Bounding H² instead of H: a compass model on a pentagon

Each site has a spin ½ with Pauli matrices X, Y, Z, and a string is a product of these. Enclose the lowest eigenvalue E₀ of
  (a) H = −X₁X₂ − Z₁Z₅ − Z₂Z₃ − X₃X₄ − Y₄Y₅
  (b) H = −X₁X₂ − Z₁Z₅ − 2Z₂Z₃ − Y₃Y₄ − X₄X₅
  (c) H = 4Y₁Y₂ + X₁X₅ + 4Z₂Z₃ + X₃X₄ + Z₄Z₅

Bounds are rounded outwards (lower ones down, upper ones up). Percentages come from the rounded numbers as printed.

(a) A sum Σ aP of mutually anticommuting strings squares to Σ a², so it is at least −√(Σ a²). Splitting the terms into such groups,
  −Z₂Z₃ − X₃X₄ ≥ −√(1 + 1) = −√2
  −Z₁Z₅ − Y₄Y₅ ≥ −√(1 + 1) = −√2
  −X₁X₂ ≥ −1
and E₀ ≥ −1 − 2√2 ≥ −3.8285.

In H², only commuting pairs leave cross terms:
  2(−X₁X₂)(−X₃X₄) = 2X₁X₂X₃X₄
  2(−X₁X₂)(−Y₄Y₅) = 2X₁X₂Y₄Y₅
  2(−Z₁Z₅)(−Z₂Z₃) = 2Z₁Z₂Z₃Z₅
  2(−Z₁Z₅)(−X₃X₄) = 2Z₁X₃X₄Z₅
  2(−Z₂Z₃)(−Y₄Y₅) = 2Z₂Z₃Y₄Y₅
So H² = 5 + 2X₁X₂X₃X₄ + 2X₁X₂Y₄Y₅ + 2Z₁Z₂Z₃Z₅ + 2Z₁X₃X₄Z₅ + 2Z₂Z₃Y₄Y₅.

Grouping again,
  2X₁X₂X₃X₄ + 2Z₁Z₂Z₃Z₅ + 2Z₁X₃X₄Z₅ + 2X₁X₂Y₄Y₅ + 2Z₂Z₃Y₄Y₅ ≤ √(4 + 4 + 4 + 4 + 4) = 2√5
Thus H² ≤ 5 + 2√5 and E₀ ≥ −3.0777.

For an upper bound, take these blocks side by side (unnormalized, with Z = 1 on ↑):
  |↑↓⟩ + 3|↓↑⟩ on sites 1 and 2, with ⟨Z₁⟩ = −4/5, ⟨Z₂⟩ = 4/5, ⟨X₁X₂⟩ = 3/5
  3|↑↑↑⟩ − |↑↑↓⟩ − 7|↑↓↓⟩ − 3|↓↑↓⟩ on sites 3, 4 and 5, with ⟨Z₃⟩ = 25/34, ⟨Z₅⟩ = −25/34, ⟨X₃X₄⟩ = ⟨Y₄Y₅⟩ = 21/34
A term's mean is the product of its parts' means in the blocks. This gives ⟨H⟩ = −3/5 − (−4/5)·(−25/34) − (4/5)·(25/34) − 21/34 − 21/34 = −256/85 ≤ −3.0117.

Hence −3.0777 ≤ E₀ ≤ −3.0117, a gap of 2.2% of the trial energy's depth below the spectrum's mean (at 0). Numerically (uncertified) E₀ ≈ −3.07768, so the upper bound has over 99% of the slack.

(b) Grouping the terms,
  −2Z₂Z₃ − Y₃Y₄ ≥ −√(4 + 1) = −√5
  −X₄X₅ − Z₁Z₅ ≥ −√(1 + 1) = −√2
  −X₁X₂ ≥ −1
and E₀ ≥ −1 − √2 − √5 ≥ −4.6503.

The cross terms are
  2(−X₁X₂)(−Y₃Y₄) = 2X₁X₂Y₃Y₄
  2(−X₁X₂)(−X₄X₅) = 2X₁X₂X₄X₅
  2(−Z₁Z₅)(−2Z₂Z₃) = 4Z₁Z₂Z₃Z₅
  2(−Z₁Z₅)(−Y₃Y₄) = 2Z₁Y₃Y₄Z₅
  2(−2Z₂Z₃)(−X₄X₅) = 4Z₂Z₃X₄X₅
So H² = 8 + 2X₁X₂Y₃Y₄ + 2X₁X₂X₄X₅ + 4Z₁Z₂Z₃Z₅ + 2Z₁Y₃Y₄Z₅ + 4Z₂Z₃X₄X₅.

Grouping again,
  2X₁X₂Y₃Y₄ + 2X₁X₂X₄X₅ + 4Z₂Z₃X₄X₅ + 4Z₁Z₂Z₃Z₅ + 2Z₁Y₃Y₄Z₅ ≤ √(4 + 4 + 16 + 16 + 4) = 2√11
Thus H² ≤ 8 + 2√11 and E₀ ≥ −3.8254.

For an upper bound, take these blocks side by side:
  2|↑↑⟩ − |↑↓⟩ − |↓↑⟩ + 2|↓↓⟩ on sites 1 and 5, with ⟨X₁⟩ = ⟨X₅⟩ = −4/5, ⟨Z₁Z₅⟩ = 3/5
  5|↑↑↑⟩ − 5|↑↑↓⟩ − |↑↓↑⟩ − |↑↓↓⟩ − |↓↑↑⟩ + |↓↑↓⟩ + |↓↓↑⟩ + |↓↓↓⟩ on sites 2, 3 and 4, with ⟨X₂⟩ = −3/7, ⟨X₄⟩ = −6/7, ⟨Z₂Z₃⟩ = 6/7, ⟨Y₃Y₄⟩ = 3/7
This gives ⟨H⟩ = −(−4/5)·(−3/7) − 3/5 − 2·(6/7) − 3/7 − (−6/7)·(−4/5) = −132/35 ≤ −3.7714.

Hence −3.8254 ≤ E₀ ≤ −3.7714, a gap of 1.4% of the trial energy's depth below the spectrum's mean (at 0). Numerically E₀ ≈ −3.8253, so the upper bound has over 99% of the slack.

(c) Grouping the terms,
  4Y₁Y₂ + 4Z₂Z₃ ≥ −√(16 + 16) = −4√2
  X₁X₅ + Z₄Z₅ ≥ −√(1 + 1) = −√2
  X₃X₄ ≥ −1
and E₀ ≥ −1 − 5√2 ≥ −8.0711.

The cross terms are
  2(4Y₁Y₂)(X₃X₄) = 8Y₁Y₂X₃X₄
  2(4Y₁Y₂)(Z₄Z₅) = 8Y₁Y₂Z₄Z₅
  2(X₁X₅)(4Z₂Z₃) = 8X₁Z₂Z₃X₅
  2(X₁X₅)(X₃X₄) = 2X₁X₃X₄X₅
  2(4Z₂Z₃)(Z₄Z₅) = 8Z₂Z₃Z₄Z₅
So H² = 35 + 8Y₁Y₂X₃X₄ + 8Y₁Y₂Z₄Z₅ + 8X₁Z₂Z₃X₅ + 2X₁X₃X₄X₅ + 8Z₂Z₃Z₄Z₅.

Grouping again,
  8Y₁Y₂X₃X₄ + 8X₁Z₂Z₃X₅ + 2X₁X₃X₄X₅ + 8Y₁Y₂Z₄Z₅ + 8Z₂Z₃Z₄Z₅ ≤ √(64 + 64 + 4 + 64 + 64) = 2√65
Thus H² ≤ 35 + 2√65 and E₀ ≥ −7.1502.

For an upper bound, take these blocks side by side:
  2|↑↑↑⟩ + 7|↑↑↓⟩ + |↑↓↑⟩ + 2|↑↓↓⟩ − |↓↑↑⟩ − 6|↓↑↓⟩ + 4|↓↓↑⟩ + 3|↓↓↓⟩ on sites 1, 2 and 3, with ⟨X₁⟩ = −17/30, ⟨X₃⟩ = 17/30, ⟨Y₁Y₂⟩ = ⟨Z₂Z₃⟩ = −7/10
  |↑↑⟩ + 2|↑↓⟩ − 2|↓↑⟩ − |↓↓⟩ on sites 4 and 5, with ⟨X₄⟩ = −4/5, ⟨X₅⟩ = 4/5, ⟨Z₄Z₅⟩ = −3/5
This gives ⟨H⟩ = 4·(−7/10) + (−17/30)·(4/5) + 4·(−7/10) + (17/30)·(−4/5) − 3/5 = −533/75 ≤ −7.1066.

Hence −7.1502 ≤ E₀ ≤ −7.1066, a gap of 0.61% of the trial energy's depth below the spectrum's mean (at 0). Numerically E₀ ≈ −7.1501, so the upper bound has over 99% of the slack.